A sum of squares for the Majorana–Hubbard model on a graph of eight sites and nine bonds

The γᵢ are Hermitian, with γᵢγⱼ + γⱼγᵢ = 2δᵢⱼ, and act on 16 states, of both fermion parities. A string is a Hermitian product such as iγ₁γ₂, and squares to 1. Enclose the lowest eigenvalue E₀ of
  (a) H = iγ₁γ₂ − iγ₂γ₃ − iγ₂γ₄ + iγ₂γ₅ − 2iγ₃γ₆ − 2iγ₄γ₇ − iγ₅γ₆ − iγ₅γ₇ + iγ₅γ₈ − 2γ₂γ₃γ₅γ₆ − 2γ₂γ₄γ₅γ₇
  (b) H = iγ₁γ₂ + iγ₂γ₃ + iγ₂γ₄ − iγ₂γ₅ + iγ₃γ₆ + iγ₄γ₇ + iγ₅γ₆ + iγ₅γ₇ + iγ₅γ₈ − γ₂γ₃γ₅γ₆ − γ₂γ₄γ₅γ₇

Bounds are rounded outwards (lower ones down, upper ones up). Unless stated otherwise, percentages come from the rounded numbers as printed.

(a) Giving each term its own lowest eigenvalue, E₀ ≥ −15. The aim is to write the energy as a constant plus squares A†A, whose means cannot be negative. H is unchanged by the site permutation (3 4)(6 7). Average the ground state over the group that this generates, and write ≃ between operators that then have equal means. Then H ≃ iγ₁γ₂ − 2iγ₂γ₃ + iγ₂γ₅ − 4iγ₃γ₆ − 2iγ₅γ₆ + iγ₅γ₈ − 4γ₂γ₃γ₅γ₆. Take
  A₁ = 9 + 2iγ₁γ₂ − 3iγ₂γ₄ − 6iγ₄γ₇ − 3iγ₅γ₇ − 3γ₂γ₄γ₅γ₇
    A₁² = 148 + 36iγ₁γ₂ − 72iγ₂γ₄ − 108iγ₄γ₇ − 72iγ₅γ₇ − 72γ₂γ₄γ₅γ₇ + 24γ₁γ₂γ₄γ₇ + 12γ₁γ₂γ₅γ₇ + 36iγ₂γ₅ ≃ 148 + 36iγ₁γ₂ − 72iγ₂γ₃ − 108iγ₃γ₆ − 72iγ₅γ₆ − 72γ₂γ₃γ₅γ₆ + 24γ₁γ₂γ₃γ₆ + 12γ₁γ₂γ₅γ₆ + 36iγ₂γ₅
  A₂ = 6 − 6γ₂γ₄γ₅γ₇ + γ₁γ₄ − 2γ₁γ₅ + 3iγ₂γ₄γ₇γ₈
    A₂†A₂ = 86 − 72γ₂γ₄γ₅γ₇ − 12γ₁γ₂γ₅γ₇ − 24γ₁γ₂γ₄γ₇ + 36iγ₅γ₈ + 12iγ₁γ₂γ₄γ₅γ₇γ₈ ≃ 86 − 72γ₂γ₃γ₅γ₆ − 12γ₁γ₂γ₅γ₆ − 24γ₁γ₂γ₃γ₆ + 36iγ₅γ₈ + 12iγ₁γ₂γ₃γ₅γ₆γ₈
Let W = A₁² + A₂†A₂, and compare it with the energy term by term:
operator | coefficient in W | in 36H
iγ₁γ₂ | 36 | 36
iγ₂γ₃ | −72 | −72
iγ₂γ₅ | 36 | 36
iγ₃γ₆ | −108 | −144
iγ₅γ₆ | −72 | −72
iγ₅γ₈ | 36 | 36
γ₂γ₃γ₅γ₆ | −72 − 72 = −144 | −144
γ₁γ₂γ₃γ₆ | 24 − 24 = 0 | 0
γ₁γ₂γ₅γ₆ | 12 − 12 = 0 | 0
iγ₁γ₂γ₃γ₅γ₆γ₈ | 12 | 0
1 | 148 + 86 = 234 | 0
So 36H ≃ W − 234 − 36iγ₃γ₆ − 12iγ₁γ₂γ₃γ₅γ₆γ₈. As ⟨W⟩ ≥ 0 and no string's mean exceeds 1 in size, E₀ ≥ (−234 − 36 − 12)/36 = −47/6 ≥ −7.8334.

For an upper bound, start from the state with iγ₁γ₂ = iγ₅γ₈ = −1, iγ₃γ₆ = iγ₄γ₇ = 1. With c = cos θ and s = sin θ, U = exp(iθG/2) has U†PU = cP + i·sPG if P anticommutes with G. Apply U for
  G = iγ₂γ₈, c₁ = 3/5, s₁ = −4/5
Only products of the fixed strings have nonzero means in the starting state, so ⟨iγ₁γ₂⟩ = ⟨iγ₅γ₈⟩ = −c₁ = −3/5, ⟨iγ₂γ₃⟩ = ⟨iγ₂γ₄⟩ = ⟨iγ₅γ₆⟩ = ⟨iγ₅γ₇⟩ = 0, ⟨iγ₂γ₅⟩ = ⟨γ₂γ₃γ₅γ₆⟩ = ⟨γ₂γ₄γ₅γ₇⟩ = −s₁ = 4/5, ⟨iγ₃γ₆⟩ = ⟨iγ₄γ₇⟩ = 1. This gives ⟨H⟩ = −3/5 + 4/5 − 2 − 2 − 3/5 − 2·(4/5) − 2·(4/5) = −38/5 = −7.6.

Hence −7.8334 ≤ E₀ ≤ −7.6, a gap of 3.1% of the trial energy's depth below the spectrum's mean (at 0). Numerically (uncertified) E₀ ≈ −7.6929, so the lower bound has 60% of the slack. Of the unrounded lower bound's slack in the ground state, in shares rounded to add up, the squares in turn hold 19%, 70%, and the leftover terms 11%.

(b) Term by term, E₀ ≥ −11. Average as before. Then H ≃ iγ₁γ₂ + 2iγ₂γ₃ − iγ₂γ₅ + 2iγ₃γ₆ + 2iγ₅γ₆ + iγ₅γ₈ − 2γ₂γ₃γ₅γ₆. Take
  A₁ = 3iγ₂γ₃ − 3iγ₅γ₆ − 2γ₂γ₆ + 2γ₂γ₈ − 2iγ₁γ₃γ₅γ₆ + 3iγ₂γ₃γ₆γ₈
    A₁†A₁ = 39 + 18γ₂γ₃γ₅γ₆ + 24iγ₃γ₆ + 12γ₁γ₂γ₅γ₆ + 12iγ₂γ₅ + 18γ₂γ₃γ₅γ₈ − 8iγ₁γ₂γ₃γ₅γ₆γ₈ + 12γ₁γ₂γ₅γ₈
  A₂ = 4iγ₄γ₇ − 6γ₂γ₄γ₅γ₇ + 2iγ₁γ₄γ₅γ₇ − 3iγ₃γ₄γ₅γ₇ − 3iγ₂γ₄γ₆γ₇ + 3iγ₂γ₄γ₇γ₈ + 6γ₃γ₄γ₆γ₇
    A₂†A₂ = 119 − 48iγ₂γ₅ + 48iγ₃γ₆ + 24iγ₁γ₂ + 72iγ₂γ₃ + 72iγ₅γ₆ + 36iγ₅γ₈ − 90γ₂γ₃γ₅γ₆ − 12γ₁γ₂γ₅γ₆ − 12γ₁γ₂γ₅γ₈ − 18γ₂γ₃γ₅γ₈
Let W = A₁†A₁ + A₂†A₂:
operator | in W | in 36H
iγ₁γ₂ | 24 | 36
iγ₂γ₃ | 72 | 72
iγ₂γ₅ | 12 − 48 = −36 | −36
iγ₃γ₆ | 24 + 48 = 72 | 72
iγ₅γ₆ | 72 | 72
iγ₅γ₈ | 36 | 36
γ₂γ₃γ₅γ₆ | 18 − 90 = −72 | −72
γ₁γ₂γ₅γ₆ | 12 − 12 = 0 | 0
γ₂γ₃γ₅γ₈ | 18 − 18 = 0 | 0
iγ₁γ₂γ₃γ₅γ₆γ₈ | −8 | 0
γ₁γ₂γ₅γ₈ | 12 − 12 = 0 | 0
1 | 39 + 119 = 158 | 0
So 36H ≃ W − 158 + 12iγ₁γ₂ + 8iγ₁γ₂γ₃γ₅γ₆γ₈. Thus E₀ ≥ (−158 − 12 − 8)/36 = −89/18 ≥ −4.9445.

For an upper bound, start from the state with iγ₁γ₂ = iγ₃γ₆ = iγ₄γ₇ = iγ₅γ₈ = −1. Apply U in turn for
  G = iγ₁γ₅, c₁ = 15/17, s₁ = −8/17
  G = iγ₆γ₈, c₂ = 12/13, s₂ = −5/13
  G = iγ₁γ₄, c₃ = 12/13, s₃ = −5/13
  G = γ₂γ₄γ₇γ₈, c₄ = 12/13, s₄ = −5/13
Then ⟨iγ₁γ₂⟩ = −c₁c₃c₄ − s₁c₂s₄ = −2640/2873, ⟨iγ₂γ₃⟩ = −s₂c₃s₄ = −300/2197, ⟨iγ₂γ₄⟩ = c₁s₃ = −75/221, ⟨iγ₂γ₅⟩ = s₁c₄ − c₁c₂c₃s₄ = −5424/37349, ⟨iγ₃γ₆⟩ = −c₂ = −12/13, ⟨iγ₄γ₇⟩ = −c₃ = −12/13, ⟨iγ₅γ₆⟩ = c₁s₂ = −75/221, ⟨iγ₅γ₇⟩ = −c₂s₃s₄ = −300/2197, ⟨iγ₅γ₈⟩ = −c₁c₂c₄ − s₁c₃s₄ = −2640/2873, ⟨γ₂γ₃γ₅γ₆⟩ = −s₁c₂c₄ + c₁c₃s₄ = 252/2873, ⟨γ₂γ₄γ₅γ₇⟩ = −s₁c₃c₄ + c₁c₂s₄ = 252/2873. This gives ⟨H⟩ = −2640/2873 − 300/2197 − 75/221 + 5424/37349 − 12/13 − 12/13 − 75/221 − 300/2197 − 2640/2873 − 252/2873 − 252/2873 ≤ −4.6659.

Hence −4.9445 ≤ E₀ ≤ −4.6659, a gap of 6.0% of the trial energy's depth below the spectrum's mean (at 0). Numerically E₀ ≈ −4.7216, so the lower bound has 80% of the slack. The squares hold 63%, 12%, and the leftover terms 25%.